Random isotopes in a harmonic cross-linked ladder: the zero-point energy

Atoms of mass 1 on the infinite cross-linked ladder (two legs, with both diagonals in every square) have one displacement x each. A site has 2 leg bonds, 1 rung bond and 2 diagonal bonds. A bond costs ½K(x_i − x_j)², with K = 1 (leg), 1 (rung) and 1 (diagonal), and each site has a tether 2x². Independently, with probability 1/5, each atom has its mass multiplied by 3.
Bound the quantum ground-state energy per atom, e, with ħ = 1.

Bounds and ranges, including those in percent, are rounded outwards (lower ends down, upper ends up). Gaps and other percentages come from the printed bounds.

Let ξ = 1 or 1/3 be the factor on an atom's inverse mass, so that ξ_k = ⟨ξᵏ⟩ = 13/15, 37/45, 109/135, 65/81, 973/1215. With D the force-constant matrix in mass-weighted coordinates, e = ½ tr √D per atom. This is 1.485897 to 1.485898 if every ξ = 1, and 0.857883 to 0.857884 if every ξ = 1/3. It is jointly concave in the ξ's and, as a trace norm, jointly convex in their square roots. By Jensen's inequality, the uniform crystal with ξ = 13/15 gives e ≤ 1.3833, and that with ξ = 0.838 ≤ ⟨√ξ⟩² gives e ≥ 1.3602. The latter is also the energy of two pure domains, up to rounding.

At most μ₀ = 1 mode per atom can have ω > 0. The moments μ_k = tr Dᵏ per atom are sums over closed walks on the atoms. Staying has the weight 9/m, and stepping along a bond −K/m. Using one atom j times brings a factor ξ_j:
μ₁ = 9ξ₁ = 7.8
μ₂ = 81ξ₂ + 5ξ₁² = 3166/45
μ₃ = 729ξ₃ + 135ξ₁ξ₂ − 12ξ₁³ = 761612/1125
μ₄ = 6561ξ₄ + 1620ξ₁ξ₃ + 815ξ₂² − 392ξ₁²ξ₂ + 28ξ₁⁴ ≈ 6723.285
μ₅ = 59049ξ₅ + 18225ξ₁ξ₄ + 18450ξ₂ξ₃ − 3960ξ₁²ξ₃ − 4020ξ₁ξ₂² + 1080ξ₁³ξ₂ − 40ξ₁⁵ ≈ 68012.76

Now 2e sums ω over the modes, and μ_k sums ω²ᵏ. By Hölder's inequality, e ≤ ½√(μ₀μ₁) ≤ 1.3965 and e ≥ ½√(μ₁³/μ₂) ≥ 1.2985. Polynomials that are nonnegative for ω ≥ 0 and have no odd power beyond ω, summed over the modes, do better:
(ω − 2)²(ω − 3)²(ω² + 10ω + 31) = ω⁶ − 32ω⁴ + 583ω² − 1500ω + 1116 ≥ 0, so 3000e ≤ 1116μ₀ + 583μ₁ − 32μ₂ + μ₃, or e ≤ 1.3631.
ω(ω − 2)²(ω − 3)²(31ω³ + 310ω² + 1111ω + 1500) = 31ω⁸ − 842ω⁶ + 8623ω⁴ − 50004ω² + 54000ω ≥ 0, so 108000e ≥ 50004μ₁ − 8623μ₂ + 842μ₃ − 31μ₄, or e ≥ 1.3422.

Such polynomials with n double roots need the moments up to μ_2n, and the best roots are Gauss nodes. The moments are exact, from an expansion in the fluctuations of ξ with the listed number of terms.
n | μ_2n/μ_(2n−1) | terms | e ≥ | e ≤ | gap/upper bound | seconds from n − 1 to n
2 | 9.93 | 502 | 1.3511 | 1.3623 | 0.82% | 0.002
3 | 10.2 | 2658 | 1.35907 | 1.36075 | 0.12% | 0.005
4 | 10.4 | 10850 | 1.360354 | 1.360603 | 0.018% | 0.01
5 | 10.6 | 40782 | 1.360540 | 1.360584 | 0.0032% | 0.06
6 | 10.7 | 146000 | 1.360573 | 1.360582 | 0.00066% | 0.2
In all, 1.360573 ≤ e ≤ 1.360582.

The random mixture lies 0.020% to 0.022% above two pure domains, so zero-point motion strictly favours demixing. At other probabilities, with n = 7:
probability | μ₁ | μ₂ | e ≥ | e ≤ | excess over domains
0.1 | 8.4 | 3517/45 | 1.423257 | 1.423259 | 0.011% to 0.012%
0.25 | 7.5 | 2393/36 | 1.329226 | 1.329229 | 0.024% to 0.026%
0.5 | 6 | 425/9 | 1.172326 | 1.172331 | 0.037% to 0.038%
0.75 | 4.5 | 28.25 | 1.015209 | 1.015213 | 0.031% to 0.033%
0.9 | 3.6 | 17 | 0.920836 | 0.920841 | 0.016% to 0.018%